The transverse-field Ising model on an 8-site fragment of the body-centred cubic lattice, at Γ = 1.5

With Pauli matrices on 8 sites, H = C − Γ Σ Xᵢ and C = Σ J ZᵢZⱼ over 13 bonds:
J = 2 on 1–2, 1–3, 1–4, 2–5, 2–6, 3–5, 3–7, 4–6, 4–7, 5–8, 6–8, 7–8
J = −1 on 2–7
Bound the lowest energy E₀.

Bounds are rounded outwards (lower ones down, upper ones up), and the values g(b) are rounded down before they are summed. Errors come from the printed bounds.

C is least, −23, in 2 configurations, such as {1,5,6,7} down, which frustrates 2–7. So −23 − 8×1.5 = −35 ≤ E₀ ≤ −23. Give each site half of its bonds' energy, of size at most ½Σ|J|. Xᵢ anticommutes with that, so E₀ ≥ −6×√(1.5² + 3²) − 2×√(1.5² + 3.5²) ≥ −27.741.

No off-diagonal element is positive, so E₀ ≥ min Hψ/ψ over configurations, for any ψ > 0 (Barta). Take ψ = r^(C/2) with r = 0.784. If flipping site i raises C by 2bᵢ, then Hψ/ψ = Σ g(bᵢ) with g(b) = −b/2 − 1.5×0.784ᵇ, which is at least −3.774 at b = 7, −3.349 at 6, −2.945 at 5, −2.223 at 3, −1.922 at 2, −1.676 at 1, −1.414 at −1, −1.441 at −2, −1.613 at −3, −2.565 at −5, −3.46 at −6, −4.74 at −7. The worst configuration at each value of C:
C | configurations | down spins of the worst | Hψ/ψ
−23 | 2 | {1,5,6,7} | 6g(6) + 2g(5) ≥ −25.984
−13 | 4 | {1,5,6} | g(7) + 3g(6) + 3g(2) + g(−5) ≥ −22.152
−11 | 12 | {2,3,4} | 3g(6) + g(5) + 2g(2) + g(1) + g(−6) ≥ −21.972
−9 | 18 | {1,3,5,6} | g(7) + g(6) + 4g(2) + g(−1) + g(−2) ≥ −17.666
−7 | 12 | {2,3,4,5} | 2g(6) + 2g(2) + 2g(1) + 2g(−2) ≥ −16.776
−5 | 36 | {1,3,4,5,6} | g(7) + g(3) + 3g(2) + 3g(−2) ≥ −16.086
−3 | 12 | {2,4,5} | g(6) + 3g(2) + g(1) + 2g(−2) + g(−3) ≥ −15.286
−1 | 32 | {3,4} | 2g(6) + g(3) + g(2) + 2g(−2) + g(−5) + g(−6) ≥ −19.75
1 | 32 | {1,2,5,6} | 6g(2) + 2g(−7) ≥ −21.012
3 | 12 | {1,3,4} | g(3) + 2g(2) + g(−1) + 3g(−2) + g(−6) ≥ −15.264
5 | 36 | {1,2,5} | 3g(2) + 3g(−2) + g(−3) + g(−7) ≥ −16.442
7 | 12 | {1,3} | 2g(2) + 2g(−1) + 2g(−2) + 2g(−6) ≥ −16.474
9 | 18 | {1,2} | g(2) + g(1) + 4g(−2) + g(−6) + g(−7) ≥ −17.562
11 | 12 | {1} | g(6) + g(−1) + 2g(−2) + g(−5) + 3g(−6) ≥ −20.59
13 | 4 | {2} | g(5) + 3g(−2) + 3g(−6) + g(−7) ≥ −22.388
23 | 2 | {} | 2g(−5) + 6g(−6) ≥ −25.89
So Barta's bound is E₀ ≥ −25.984.

The eigenvector certifies −24.59197 ≤ E₀ ≤ −24.59196. It has mean X ≈ 0.27, and weight ≈ 0.86 on the 2 minima of C. Optimized Barta and Rayleigh bounds, with sizes counted after symmetry, and errors from that upper end relative to the 1.59196 that it gains below −23:
  log ψ ∝ C (1 parameter): −25.974 (87%) and −24.207 (24%)
  a weight per bond (3 parameters): −25.943 (85%) and −24.301 (18%)
  + ZᵢZⱼ at distance 2 (5 parameters): −24.784 (12%) and −24.504 (5.5%)
  + all ZᵢZⱼ (6 parameters): −24.709 (7.4%) and −24.522 (4.4%)
  + any function of each bᵢ (10 parameters): −24.615 (1.4%) and −24.5826 (0.59%)
Minimizing ⟨H⟩ subject only to ⟨O†O⟩ ≥ 0 needs no enumeration. It gives −24.897 (19%; 20 moments) with O spanned by 1 and single Paulis, −24.897 (19%; 34 moments) with bond ZZ too and −24.606 (0.88%; 151 moments, 0.2 s) with all bond strings.

The two simple lower bounds at other fields, each retuned, with wC shared out among the sites and the rest bounded by C's minimum:
Γ | w | anticommutation ≥ | r | Barta ≥ | E₀ ≤
0.25 | 0.2 | −23.79 | 0.59 | −23.10 | −23.04
1 | 0.75 | −26.15 | 0.735 | −24.39 | −23.70
3 | 1 | −34.68 | 0.8626 | −33.29 | −29.79
10 | 1 | −83.84 | 0.9519 | −83.27 | −81.25